An organic radical with 9 nuclei, in a field

An electron spin 1/2 has H = 100 Sᶻ + Σ A S·I (model values, MHz) with 1 × ³¹P (I = 1/2, A = 40), 2 × ¹H (I = 1/2, A = 30), 2 × ²H (I = 1, A = 24) and 4 × ¹⁹F (I = 1/2, A = 20). Bound the lowest energy E at M = Sᶻ + Σ Iᶻ = −4, 0 and 2.

Bounds are rounded outwards (lower ones down, upper ones up), and the pieces' minima and the coefficients in Hψ/ψ are rounded down. Gains and percentages come from the printed bounds.

A star of bonds has no sign problem, so by Perron–Frobenius each group's total spin K is maximal in the lowest state, K = (1/2, 1, 2, 2). Give each a piece A S·K + βSᶻ − μm, with m = Sᶻ + Kᶻ. These sum to H − μM if Σβ = 100 + 3μ, and then E ≥ μM + the sum of their minima. Their lower Breit–Rabi levels are −A/4 − μm − ½√(A²(K+½)² + 2Aβm + β²), or AK/2 ± β/2 − μm in the stretched states m = ±(K+½). With μ = 0, β = (42, 30, 15, 13) gives E ≥ −39.000 − 38.424 − 41.018 − 34.365 = −152.807 at every M.

Barta's bound is E ≥ min Hψ/ψ for any ψ > 0, with the off-diagonal elements made negative. View a group as 2K qubits with n up, and take ψ = Π zⁿ. To the diagonal energy, flip-flops add −Σ|A|z(2K − n)/2 with the electron up, and −Σ|A|n/(2z) with it down.

M = −4. The basis state Sᶻ = −1/2, Kᶻ = (1/2, 0, −2, −2) gives E ≤ −(100 + 40×1/2 − 24×2 − 20×2)/2 = −16. With μ = −26 the minima are:
  A = 40, β = −14, at m = 0: −10 − ½√(40² + 14²) ≥ −31.190
  A = 30, β = 0, at m = −1/2: −7.5 − 13 − ½√(45² + 0²) ≥ −43.000
  A = 24, β = 20, at m = −3/2: −6 − 39 − ½√(60² − 1440 + 20²) ≥ −70.299
  A = 20, β = 16, at m = −3/2: −5 − 39 − ½√(50² − 960 + 16²) ≥ −65.190
So E ≥ −31.190 − 43.000 − 70.299 − 65.190 + 104 = −105.679. With z = (0.84, 0.52, 0.38, 0.3), Hψ/ψ is at least:
  electron up, Σn = 1: −81.64 + 36.8n₁ + 22.8n₂ + 16.56n₃ + 13n₄, least at (0, 0, 0, 1): −68.64
  electron down, Σn = 2: 19 − 43.81n₁ − 43.847n₂ − 43.579n₃ − 43.334n₄, least at (0, 2, 0, 0): −68.694
So E ≥ −68.694 by Barta. Diagonalizing 13 states certifies [−64.109, −64.108], with ⟨Kᶻ⟩ ≈ (−0.23, −0.64, −1.49, −1.63).

M = 0. The basis state Sᶻ = −1/2, Kᶻ = (1/2, 1, 1, −2) gives E ≤ −(100 + 40×1/2 + 30×1 + 24×1 − 20×2)/2 = −67. With μ = −5 the minima are:
  A = 40, β = 14, at m = 0: −10 − ½√(40² + 14²) ≥ −31.190
  A = 30, β = 16, at m = 1/2: −7.5 + 2.5 − ½√(45² + 480 + 16²) ≥ −31.273
  A = 24, β = 27, at m = −1/2: −6 − 2.5 − ½√(60² − 648 + 27²) ≥ −38.836
  A = 20, β = 28, at m = −1/2: −5 − 2.5 − ½√(50² − 560 + 28²) ≥ −33.596
So E ≥ −31.190 − 31.273 − 38.836 − 33.596 = −134.895. With z = (1.74, 1.74, 1.74, 1.12), Hψ/ψ is at least:
  electron up, Σn = 5: −234.32 + 54.8n₁ + 41.1n₂ + 32.88n₃ + 21.2n₄, least at (0, 0, 1, 4): −116.64
  electron down, Σn = 6: 19 − 31.495n₁ − 23.621n₂ − 18.897n₃ − 18.929n₄, least at (1, 2, 0, 3): −116.524
So E ≥ −116.64 by Barta. Diagonalizing 50 states certifies [−97.983, −97.982], with ⟨Kᶻ⟩ ≈ (0.19, 0.23, 0.12, −0.25).

M = 2. The basis state Sᶻ = −1/2, Kᶻ = (1/2, 1, 2, −1) gives E ≤ −(100 + 40×1/2 + 30×1 + 24×2 − 20×1)/2 = −89. With μ = −4 the minima are:
  A = 40, β = 27, at m = 0: −10 − ½√(40² + 27²) ≥ −34.130
  A = 30, β = 14, at m = 1/2: −7.5 + 2 − ½√(45² + 420 + 14²) ≥ −31.196
  A = 24, β = 24, at m = 1/2: −6 + 2 − ½√(60² + 576 + 24²) ≥ −38.468
  A = 20, β = 23, at m = 1/2: −5 + 2 − ½√(50² + 460 + 23²) ≥ −32.534
So E ≥ −34.130 − 31.196 − 38.468 − 32.534 − 8 = −144.328. With z = (2.33, 2.89, 3.86, 4.83), Hψ/ψ is at least:
  electron up, Σn = 7: −530.78 + 66.6n₁ + 58.35n₂ + 58.32n₃ + 58.3n₄, least at (0, 0, 3, 4): −122.62
  electron down, Σn = 8: 19 − 28.584n₁ − 20.191n₂ − 15.109n₃ − 12.071n₄, least at (1, 2, 4, 1): −122.473
So E ≥ −122.62 by Barta. Diagonalizing 36 states certifies [−110.6104, −110.6103], with ⟨Kᶻ⟩ ≈ (0.33, 0.57, 0.90, 0.58).

Each bound's distance from the upper end of E's enclosure, relative to that end's gain below the basis state. The last two bounds optimize a log ψ that is quadratic in the n's:
M | gain | pieces | Barta | quadratic, lower | quadratic, upper
−4 | 48.108 | 86% | 9.5% | −64.109 (<0.01%) | −64.108 (<0.01%)
0 | 30.982 | 119% | 60% | −98.38 (1.3%) | −97.980 (<0.01%)
2 | 21.6103 | 156% | 56% | −111.24 (2.9%) | −110.6066 (0.017%)